Ising model on the spinel cation lattice, with J₁, J₂, J₃ and h

The infinite spinel cation lattice has sites (1,1,−3), (3,−1,−1) of type A and (0,0,0), (2,2,0), (2,0,2), (0,2,2) of type B, repeated with periods (4,4,0), (4,0,4) and (0,4,4), with metric R² = x² + y² + z². Each site has a spin σ = ±1, and H = Σ J σᵢσⱼ − Σ h σᵢ, counting each pair once, with couplings labelled by symmetry class.

class | R² | example | pairs per site
1 | 8 | (0,0,0) to (2,2,0), B–B | 2
2 | 11 | (−3,1,1) to (0,0,0), A–B | 4
3 | 12 | (−1,3,−1) to (−3,1,1), A–A | 2/3

Bound the ground-state energy per site, E₀, for (J₁, J₂, J₃, h) = (−6, 1, 3, 2), (3, 2, 1, 12) and (2, 1, 1, 2).

With spatial averages M = ⟨σ⟩ and C = ⟨σᵢσⱼ⟩, the energy per site is E = 2J₁C₁ + 4J₂C₂ + (2/3)J₃C₃ − (1/3)hM_A − (2/3)hM_B. An inequality that holds in every state of a small cluster can be averaged over all the cluster's symmetry images. That makes it a linear constraint on these moments in any configuration, periodic or not. Below, a, b, c, … are the values on a cluster's sites, in order, and brackets give the classes of their pairs. Each step adds a constraint that the last optimum violates, and minimizes E again. The steps were picked from a wider search, with the final certificate known.

For (−6, 1, 3, 2), E = −(2/3)M_A − (4/3)M_B − 12C₁ + 4C₂ + 2C₃. Term by term, E ≥ −20 at the moments (M_A, M_B, C₁, C₂, C₃) = (1, 1, 1, −1, −1).
On the pair a (0,0,0), b (−3,1,1) [types BA; in class 2], L₁ = ⟨(1−a)(1−b)⟩ = 1 − M_A − M_B + C₂ ≥ 0. It was −2 at the last optimum; now linear programming gives E ≥ −56/3 at (−1, 1, 1, −1, −1).
On (−1,3,−1), (−3,1,1) [types AA; in class 3], L₂ = ⟨(1+a)(1+b)⟩ = 1 + 2M_A + C₃ ≥ 0. It was −2; now E ≥ −18 at (0, 0, 1, −1, −1).
On the triangle a (−1,3,−1), b (0,0,0), c (−3,1,1) [types ABA; ab, bc in class 2; ac in 3], ⟨(a+b+c)²⟩ = 3 + 4C₂ + 2C₃ ≥ 1, as the sum is odd, so L₃ = 1 + 2C₂ + C₃ ≥ 0. It was −2; now E ≥ −46/3 at (0, 1, 1, 0, −1).
The certificate is E + 46/3 = (4/3)L₁ + (1/3)L₂ + (4/3)L₃ + 12(1 − C₁) + (1/3)(1 + C₃), in which no term is negative. From above, a search of periodic cells suggests σ = −1 only where x ≡ 1 mod 4 (6-site cell). Per cell 0 of 12, 12 of 24 and 4 of 4 pairs are antiparallel, which matches the optimum, so E₀ = −46/3.
Relative to the ordering energy (a uniformly random configuration’s energy minus this one’s), 46/3, the gap went 30%, 22%, 17%, 0, and dropping one constraint reopens it to 4.3% (L₁) or 17% (L₃). Dropping just L₂ costs nothing. For general couplings the multipliers are 2h/3 on L₁, h/6 on L₂, (6J₂ − h)/3 on L₃, −2J₁ on (1 − C₁) and (4J₃ + h − 12J₂)/6 on (1 + C₃). Varying h alone, the proof holds for 0 ≤ h ≤ 6.

For (3, 2, 1, 12), E = −4M_A − 8M_B + 6C₁ + 8C₂ + (2/3)C₃. With L₁ to L₃, E ≥ −52/3 at (−1, 1, −1, −1, 1).
On (0,0,0), (2,2,0) [types BB; in class 1], L₄ = ⟨(1−a)(1−b)⟩ = 1 − 2M_B + C₁ ≥ 0. It was −2; now E ≥ −40/3 at (0, 0, −1, −1, 1).
On the tetrahedron a (3,−1,−1), b (0,0,0), c (2,2,0), d (2,0,2) [types ABBB; bc, bd, cd in 1; ab, ac, ad in 2], ⟨(a+b+c+d−1)²⟩ = 5 − 2M_A − 6M_B + 6C₁ + 6C₂ ≥ 1, so L₅ = 2 − M_A − 3M_B + 3C₁ + 3C₂ ≥ 0. It was −4; now E ≥ −20/3 at (1, 1/3, −1/3, 1/3, −1).
On the sites of L₂, L₆ = ⟨(1−a)(1−b)⟩ = 1 − 2M_A + C₃ ≥ 0. It was −2; now E ≥ −32/5 at (1/5, 3/5, 1/5, −1/5, −3/5).
On a (−2,−2,0), b (0,0,0), c (1,−3,1), d (−3,1,1), e (2,0,2), f (0,2,2), g (−1,−1,3) [types BBAABBA], add these lines, whose means follow the arrows:
  −2(c + d) − 3g → −7M_A
  −2(a + e + f) − 3b → −9M_B
  ab + be + bf + ef → 4C₁
  2bg + ac + ad + ag + bc + bd + ce + df + eg + fg → 11C₂
  cg + dg → 2C₃
Over 2⁷ states the least sum is −7, so L₇ = 7 − 7M_A − 9M_B + 4C₁ + 11C₂ + 2C₃ ≥ 0. It was −12/5; now E ≥ −40/7 at (5/7, 3/7, −1/7, 1/7, 3/7).
On the regular tetrahedron a (0,0,0), b (2,2,0), c (2,0,2), d (0,2,2) [types BBBB; all pairs in class 1], ⟨(a+b+c+d−1)²⟩ = 5 − 8M_B + 12C₁ ≥ 1, so L₈ = 1 − 2M_B + 3C₁ ≥ 0. It was −2/7; now E ≥ −17/3 at (1/2, 1/2, 0, 0, 1/2).
On a (2,−2,−4), b (4,0,−4), c (5,−3,−3), d (1,1,−3), e (2,−4,−2), f (0,−2,−2), g (6,0,−2), k (4,2,−2), l (3,−1,−1), m (4,−4,0), o (6,−2,0), p (0,0,0), r (2,2,0), s (1,−3,1), t (5,1,1), u (4,−2,2), v (2,0,2) [types BBAABBBBABBBBAABB], add:
  −5(c + d + s + t) − 8l → −28M_A
  −4(a + b + e + f + g + k + m + o + p + r + u + v) → −48M_B
  ab + ae + af + bg + bk + ef + em + fp + gk + go + kr + mo + mu + ou + pr + pv + rv + uv → 18C₁
  ac + ad + al + bc + bd + bl + ce + cg + cm + co + df + dk + dp + dr + el + es + fl + fs + gl + gt + kl + kt + lm + lo + lp + lr + lu + lv + ms + ot + ps + rt + su + sv + tu + tv → 36C₂
  cl + dl + ls + lt → 4C₃
Over 2¹⁷ states the least sum is −34, so L₉ = 17 − 14M_A − 24M_B + 9C₁ + 18C₂ + 2C₃ ≥ 0. It was −1; now E ≥ −118/21 at (5/7, 2/7, −1/7, 0, 4/7).
The certificate is E + 118/21 = (4/3)L₅ + (2/7)L₇ + (1/7)L₈ + (1/21)L₉. Take σ = −1 only at (1,1,−3), (6,0,−2), (0,6,−2), (2,−6,0), (−2,−2,0), (4,4,0), (−2,6,0), (4,−2,2), (2,0,2), (0,2,2), (−5,3,3), (−2,0,6), with periods (8,−4,4), (4,8,−4), (−4,4,8) (42-site cell). Per cell 48 of 84, 84 of 168 and 6 of 28 pairs are antiparallel, which matches the optimum, so E₀ = −118/21.
Relative to the ordering energy, 118/21, the gap went 208%, 137%, 19%, 14%, 1.7%, 0.85%, 0, and dropping one constraint reopens it to 36% (L₅), 8.5% (L₇), 0.85% (L₈) or 0.85% (L₉). For general couplings the multipliers are 2J₁ − 2J₂ − 2J₃ on L₁, (12J₂ − 4J₃ − h)/6 on L₅, (4J₁ + 4J₃ − h)/14 on L₇, (24J₁ − 42J₂ + 3J₃ + h)/21 on L₈ and (2J₃ + 3h − 12J₁)/42 on L₉. Varying h alone, the proof holds for 34/3 ≤ h ≤ 16. Above 16 the structure is beaten by σ = −1 only where 5x + 3y + z ≡ 0, 3, 21 mod 24 (18-site cell), with moments (1/3, 1/2, 0, −1/18, 1/3).

For (2, 1, 1, 2), E = −(2/3)M_A − (4/3)M_B + 4C₁ + 4C₂ + (2/3)C₃. With L₁ to L₉, E ≥ −16/3 at (−1, −1, −1, −1, 1).
On (0,0,0), (2,2,0), (2,0,2) [types BBB; all pairs in class 1], (a+b+c)² ≥ 1 gives L₁₀ = 1 + 3C₁ ≥ 0. It was −2; now E ≥ −106/27 at (2/3, −8/9, −1/3, −1, 1).
On a (1,1,−3), b (0,−2,−2), c (−2,0,−2), d (3,−1,−1), e (−1,3,−1), f (−2,−2,0), g (0,0,0), k (2,2,0), l (1,−3,1), m (−3,1,1), o (2,0,2), p (0,2,2), r (−1,−1,3) [types ABBAABBBAABBA], add:
  −(a + d + e + l + m + r) → −6M_A
  −(b + c + f + k + o + p) − 4g → −10M_B
  2(bg + cg + fg + gk + go + gp) + bc + bf + cf + ko + kp + op → 18C₁
  2(ag + dg + eg + gl + gm + gr) + ab + ac + ak + bd + bl + ce + cm + dk + do + ek + ep + fl + fm + fr + lo + mp + or + pr → 30C₂
  ad + ae + dl + em + lr + mr → 6C₃
Over 2¹³ states the least sum is −14, so L₁₁ = 7 − 3M_A − 5M_B + 9C₁ + 15C₂ + 3C₃ ≥ 0. It was −50/9; now E ≥ −8/3 at (−1, 0, −1/3, −2/3, 1).
On the sites of L₉, add:
  −2(c + d + s + t) − 4l → −12M_A
  −2(a + b + e + f + g + k + m + o + p + r + u + v) → −24M_B
  3(ae + af + bg + bk + ef + gk + mo + mu + ou + pr + pv + rv) + 2(ab + em + fp + go + kr + uv) → 48C₁
  2(ac + ad + al + bc + bd + bl + ce + cg + cm + co + df + dk + dp + dr + el + es + fl + fs + gl + gt + kl + kt + lm + lo + lp + lr + lu + lv + ms + ot + ps + rt + su + sv + tu + tv) → 72C₂
  2(cl + dl + ls + lt) → 8C₃
Over 2¹⁷ states the least sum is −36, so L₁₂ = 9 − 3M_A − 6M_B + 12C₁ + 18C₂ + 2C₃ ≥ 0. It was −2; now E ≥ −140/57 at (−9/19, 0, −1/3, −20/57, −1/19).
On a cluster of 18 sites, optimized weights (not listed), checked on all 2¹⁸ states, give L₁₃ = 53 − 8M_A − 18M_B + 72C₁ + 114C₂ + 17C₃ ≥ 0. It was −154/19; now E ≥ −728/303 at (17/101, 0, −1/3, −82/303, 19/101).
The certificate is E + 728/303 = (20/303)L₈ + (44/101)L₁₀ + (44/303)L₁₁ + (6/101)L₁₂ + (2/303)L₁₃. Take σ = −1 only at (1,1,−3), (−2,0,−2), (−2,−2,0), (1,5,1), (2,0,2), (0,2,2), (4,0,4), (−2,2,4), (0,−2,6), (0,0,8), with periods (8,0,0), (0,8,0), (4,4,8) (24-site cell). Per cell 32 of 48, 56 of 96 and 8 of 16 pairs are antiparallel, and the moments are (1/2, 0, −1/3, −1/6, 0), so −728/303 ≤ E₀ ≤ −7/3. The gap, (6/101)·(1/2) + (2/303)·6 = 7/101, comes from L₁₂ = 1/2 and L₁₃ = 6. The search did not close it.
Relative to the ordering energy, 7/3, the gap went 129%, 68%, 14%, 5.3%, 3.0%, and dropping one constraint widens it to 3.3% (L₈), 26% (L₁₀), 7.5% (L₁₁), 3.1% (L₁₂) or 5.3% (L₁₃). The simpler choice of σ = −1 only at (2,0,−6), (3,−1,−1), (−2,−2,0), (0,0,0), (5,1,1), (−6,0,2), (0,2,2), (0,0,8), with periods (4,0,4), (0,8,0), (−4,4,8) (18-site cell) has moments (1/3, 0, −1/3, −2/9, 1/3), so the certificate's nonzero terms are L₁₁ = 2/3, L₁₂ = 2/3 and L₁₃ = 20/3, and it lies (44/303)·(2/3) + (6/101)·(2/3) + (2/303)·(20/3) = 164/909 above the lower bound.

The searches whose results were kept took 4 s.